Lehmann's bounds on three ¹A₁ levels of He₂H₂⁴⁺ (cis chain, R = 1.5 bohr)

Two electrons move in the continuum around fixed nuclei: He(1), H(1), H(2) and He(2) form a chain with bonds R, bond angles of 120° and a dihedral angle of 0°, where R = 1.5. In atomic units Ĥ = h₁ + h₂ + 1/r₁₂, with h = −∇²/2 − 2/r_He(1) − 1/r_H(1) − 1/r_H(2) − 2/r_He(2). Energies omit the nuclear repulsion, 1/1.5 + 2·2/1.5 + 2·2/2.598 + 4/3 ≈ 6.206. The point group is C2v, with He(1) at (0, −1.50, 0.43), H(1) at (0, −0.75, −0.87), H(2) at (0, 0.75, −0.87) and He(2) at (0, 1.50, 0.43). In the sector ¹A₁ (totally symmetric), the levels are E₀ ≤ E₁ ≤ …, with each multiplet counted once. Enclose the lowest few together.

Energy bounds are rounded outwards (lower ones and ρ down, upper ones up), and certified gaps are rounded up. Heights above E₀ and their percentages come from the printed bounds.

The states of h below −0.88 are counted by the eigenvalues above 1 of its Birman–Schwinger kernel. Expanding that in 2024 Sturmians, with a bound on the rest, shows that eigenvalue number 28 is at most 0.978, so there are only 27: 11×a₁ + 7×b₂ + 6×b₁ + 3×a₂. Gaussian orbitals |i⟩ approximate those, and 4×a₁ + 4×b₂ + b₁ + a₂ more allow for correlation. Bounds on their residuals prove h ≥ Σ eᵢ|i⟩⟨i| − 0.88(1 − P), where P projects on all 37. These are the main ones used below, with their radius about the centre of charge, their mean inverse distance from each kind of centre (which shows where they sit) and their e:

orbital | √⟨r²⟩ | ⟨1/r_He(1)⟩ | ⟨1/r_H(1)⟩ | e
1a₁ | 1.54 | 1.03 | 0.68 | −3.894
1b₂ | 1.68 | 1.18 | 0.58 | −3.727
2a₁ | 1.57 | 0.71 | 0.95 | −2.914
2b₂ | 1.88 | 0.60 | 0.89 | −2.206
3a₁ | 1.9 | 0.60 | 0.54 | −2.161
4a₁ | 2.7 | 0.44 | 0.43 | −1.750

Without repulsion a configuration has its bare energy, the sum of its e. A state with an electron outside P is only known to lie above −3.894 − 0.88 = −4.774, a ceiling on every bound from these orbitals. Bazley's projection restores part of the repulsion: by Cauchy–Schwarz, 1/r₁₂ is at least the operator that is (Q r₁₂ Q)⁻¹ on a set Q of configurations and 0 elsewhere, so that replacement lowers every level.

Alone in Q, a configuration is lifted by 1/⟨r₁₂⟩, which is less than its true ⟨1/r₁₂⟩, while the others stay at their bare energies. The lowest few are:

sector | configuration | bare | ⟨r₁₂⟩ | bare + 1/⟨r₁₂⟩ | ⟨1/r₁₂⟩
¹A₁ | (1a₁)² | −3.894 − 3.894 = −7.788 | 1.938 | −7.27 | 0.751
¹A₁ | (1b₂)² | −3.727 − 3.727 = −7.454 | 2.036 | −6.96 | 0.815
¹A₁ | 1a₁ 2a₁ | −3.894 − 2.914 = −6.808 | 1.890 | −6.28 | 0.770
¹A₁ | 1a₁ 3a₁ | −3.894 − 2.161 = −6.055 | 2.112 | −5.58 | 0.650
¹A₁ | 1b₂ 2b₂ | −3.727 − 2.206 = −5.933 | 2.265 | −5.49 | 0.631
¹A₁ | (2a₁)² | −2.914 − 2.914 = −5.828 | 1.908 | −5.30 | 0.733
¹A₁ | 1a₁ 4a₁ | −3.894 − 1.750 = −5.644 | 2.867 | −5.30 | 0.458

That projection supplies a ρ ≤ Eₙ. Take the lowest n Ritz functions ψ of K correlated Gaussians, with upper bounds λ and residuals r = (Ĥ − λ)ψ. If their matrix of (Ĥ − x)(Ĥ − ρ) has k negative eigenvalues, then at least k levels lie between x and ρ, so Eₙ₋ₖ > x. That is Lehmann's bound. Even with half its kinetic energy, h is certified to stay above −6.8. So with T the electrons' kinetic energy and any s > 0, Ĥ + c ≥ (T + s)/2 for c = 13.6 + s/2. Dividing the product by Ĥ + c gives a weighted bound, in which (ρ + c)μ takes the place of ‖r‖² when x is near λ, for a certified μ ≥ 2⟨r|(T + s)⁻¹|r⟩. For comparison, "one by one" estimates the gap from applying that to single functions from the top down, each taking as its ρ the better of the result for the level above and Bazley's bound on it.

¹A₁ has 15·16/2 (a₁⊗a₁) + 11·12/2 (b₂⊗b₂) + 7·8/2 (b₁⊗b₁) + 4·5/2 (a₂⊗a₂) = 224 configurations. With Q made from the lowest orbitals:

orbitals | size of Q | E₀ ≥ | E₁ ≥ | E₂ ≥ | E₃ ≥
1 | 1 | −7.454 | −7.272 | −6.808 | −6.055
2 | 2 | −7.307 | −6.808 | −6.728 | −6.055
3 | 4 | −7.304 | −6.722 | −6.195 | −6.055
4 | 6 | −7.304 | −6.718 | −6.180 | −6.055
6 | 10 | −7.298 | −6.707 | −6.178 | −5.644
9 | 18 | −7.293 | −6.692 | −6.176 | −5.548
13 | 35 | −7.293 | −6.689 | −6.161 | −5.538
27 | 121 | −7.291 | −6.681 | −6.157 | −5.522
32 | 173 | −7.290 | −6.670 | −6.136 | −5.510
37 | 224 | −7.287 | −6.649 | −6.126 | −5.508

Take n = 3, ρ = −5.508, s = 5 and c = 16.1. In brackets is each Ritz value's gap to its weighted lower bound, with both rounded outwards:

K | λ₀ | λ₁ | λ₂ | seconds
12 | −7.244 (0.328) | −6.553 (0.925) | −6.023 (1.220) | 0.2
24 | −7.268 (0.106) | −6.586 (0.204) | −6.057 (0.604) | 0.5
48 | −7.275 (0.023) | −6.595 (0.048) | −6.076 (0.116) | 1.6
96 | −7.2774 (0.0034) | −6.5981 (0.0081) | −6.079 (0.022) | 5.5
192 | −7.27766 (0.00047) | −6.5984 (0.0013) | −6.0797 (0.0033) | 22
384 | −7.277691 (0.000063) | −6.59848 (0.00016) | −6.07982 (0.00043) | 92

At K = 384, the certified gaps compare with the estimates from the matrix's diagonal alone:

level | ‖r‖²/(ρ − λ) | unweighted gap | μ(ρ + c)/(ρ − λ) | weighted gap | one by one
E₀ | 0.137/1.769691 ≈ 0.077 | 0.079 | 1.03×10⁻⁵·10.592/1.769691 ≈ 6.2×10⁻⁵ | 0.000063 | 0.00014
E₁ | 0.145/1.09048 ≈ 0.13 | 0.14 | 1.56×10⁻⁵·10.592/1.09048 ≈ 0.00015 | 0.00016 | 0.00030
E₂ | 0.135/0.57182 ≈ 0.24 | 0.24 | 2.27×10⁻⁵·10.592/0.57182 ≈ 0.00042 | 0.00043 | 0.00042

level | leading configurations (uncertified) | best enclosure | height above E₀
E₀ | (1a₁)² 72%, (1b₂)² 27% | [−7.277754, −7.277691] | —
E₁ | (1b₂)² 58%, (1a₁)² 23% | [−6.59864, −6.59848] | [0.679051, 0.679274] (±0.016%)
E₂ | 1a₁ 2a₁ 73%, (1b₂)² 10% | [−6.08025, −6.07982] | [1.197441, 1.197934] (±0.021%)